Free energy of a mixed-spin Heisenberg cluster on a 2×4 grid with both diagonals

Quantum spins a, d, e, h of size 1/2 and b, c, f, g of size 1 have H = ΣJ S·S′ = a·b + a·f + b·e + c·d + c·h + d·g + e·f + g·h − (a·e + b·c + b·f + b·g + c·f + c·g + d·h + f·g). With ħ and Boltzmann's constant 1, bound F = −T ln Z at T = 2.

Bounds are rounded outwards (lower ones down, upper ones up), and the gaps between them come from the printed numbers.

There are 2⁴ × 3⁴ = 1296 states. With X = S(S + 1) = 3/4 and 2, the means mₙ of Hⁿ over them are m₁ = 0, m₂ = ΣJ²XX′/3 = (8×(3/4)×2 + 2×(3/4)² + 6×2²)/3 = 99/8 and, with twelve triangles, m₃ = (2/3)ΣΠ(JX) − ΣJ³XX′/6 = (2/3)(−4×9/8 − 4×3 − 4×8) − (−105/8)/6 = −1447/48. Exact integer traces give the next ones as 11449/24, −847145/288, 38218469/1152, −2026615045/6912.

Adding angular momenta, a·(b + f) ≥ −3/2, −a·e ≥ −1/4, −c·(b + g) ≥ −2, e·(b + f) ≥ −3/2, −f·(b + c + g) ≥ −3, −b·g ≥ −1, d·(c + g) ≥ −3/2, h·(c + g) ≥ −3/2 and −d·h ≥ −1/4, so H ≥ −25/2. Likewise b·(a + e) ≤ 1, −a·e ≤ 3/4, f·(a + e) ≤ 1, −c·(b + f + g) ≤ 4, −(b·f + b·g + f·g) ≤ 3, d·(c + g) ≤ 1, h·(c + g) ≤ 1 and −d·h ≤ 3/4, so H ≤ 25/2.

Z/1296 is the mean over the spectrum of φ(x) = exp(−(1/2)x), whose derivatives alternate in sign. A Gauss, Radau or Lobatto rule replaces the spectrum by a few weighted nodes with the same first K moments. It fixes none, one or both of those two ends as nodes, and the others are the roots of an orthogonal polynomial. By Hermite's remainder it overestimates Z if it has a node at −25/2, and otherwise underestimates it.
K = 2: Radau gives (99/1349) φ(−25/2) + 0.9266 φ(99/100) ≈ 38.02 + 0.56, so F ≥ −21.640.
   Radau gives 0.9266 φ(−99/100) + (99/1349) φ(25/2) ≈ 1.520 + 0.0001, so F ≤ −15.171.
K = 3: Lobatto gives 0.04719 φ(−25/2) + 0.9211 φ(0.2095) + 0.03175 φ(25/2) ≈ 24.445 + 0.829 + 6×10⁻⁵, so F ≥ −20.794.
   Gauss, from the roots of 2376x² + 5788x − 29403, gives 0.3364 φ(−4.941) + 0.6636 φ(2.505) ≈ 3.979 + 0.190, so F ≤ −17.189.
K = 4: Radau, from the roots of 3233964x² + 664632x − 32879047, gives 0.015387 φ(−25/2) + 0.44630 φ(−3.2930) + 0.53831 φ(3.0874) ≈ 7.97 + 2.32 + 0.11, so F ≥ −19.018.
   Radau, from the roots of x² + 3.8873x − 10.938, gives 0.2569 φ(−5.780) + 0.7357 φ(1.892) + 0.007410 φ(25/2) ≈ 4.622 + 0.286 + 1×10⁻⁵, so F ≤ −17.515.
K = 5: Lobatto, from the roots of x² + 1.4301x − 10.423, gives 0.011518 φ(−25/2) + 0.3700 φ(−4.022) + 0.6156 φ(2.592) + 0.002919 φ(25/2) ≈ 5.966 + 2.764 + 0.168 + 6×10⁻⁶, so F ≥ −18.706.
   Gauss, from the roots of x³ + 5.6149x² − 24.871x − 39.338, gives 0.093233 φ(−8.0885) + 0.52603 φ(−1.2917) + 0.3807 φ(3.765) ≈ 5.321 + 1.003 + 0.058, so F ≤ −18.041.
K = 6: Radau, from the roots of x³ + 2.2470x² − 25.563x − 5.0981, gives 0.005776 φ(−25/2) + 0.16553 φ(−6.2231) + 0.5391 φ(−0.1963) + 0.2896 φ(4.172) ≈ 2.992 + 3.717 + 0.595 + 0.036, so F ≥ −18.321.
   Radau, from the roots of x³ + 7.29334x² − 18.3461x − 57.6977, gives 0.070078 φ(−8.6436) + 0.4706 φ(−1.995) + 0.4585 φ(3.346) + 0.0008595 φ(25/2) ≈ 5.279 + 1.276 + 0.086 + 2×10⁻⁶, so F ≤ −18.120.

Twenty traces took 0.9 s. Gaps are relative to −T ln 1296 − F, which is 3.90 at the last row's midpoint, and some odd K are skipped.
K | F ≥ | F ≤ | gap
6 | −18.321 | −18.120 | 5.2%
7 | −18.276 | −18.209 | 1.7%
8 | −18.237 | −18.220 | 0.44%
9 | −18.2330 | −18.2286 | 0.11%
10 | −18.23037 | −18.22946 | 0.023%
12 | −18.230003 | −18.229969 | 0.00087%
14 | −18.22998882 | −18.22998789 | 2.4×10⁻⁵%
For the lower bound at K = 6, the bond-by-bond floor −29/2 gives −18.421, and the floor −11.88 from a certified diagonalization gives −18.294.

The susceptibility has χT = tr M²e^(−H/T)/Z, with M = ΣSᶻ. The same rules bound that trace, on the spectrum weighted by M², and it is divided by the opposite bound on Z. The mean of M² over all states is ΣX/3 = 11/3, that of M²H is (2/9)ΣJXX′ = −35/12, and higher powers of H give 551/12, −25777/144, 769627/432, −63801665/5184. With K = 12:
T | F ≥ | F ≤ | χT ≥ | χT ≤
8 | −58.188 | −58.187 | 4.018 | 4.019
4 | −30.507 | −30.506 | 4.259 | 4.260
2 | −18.231 | −18.229 | 4.063 | 4.064
1 | −13.962 | −13.952 | 2.84 | 2.90
1/2 | −12.83 | −12.64 | 1.40 | 3.12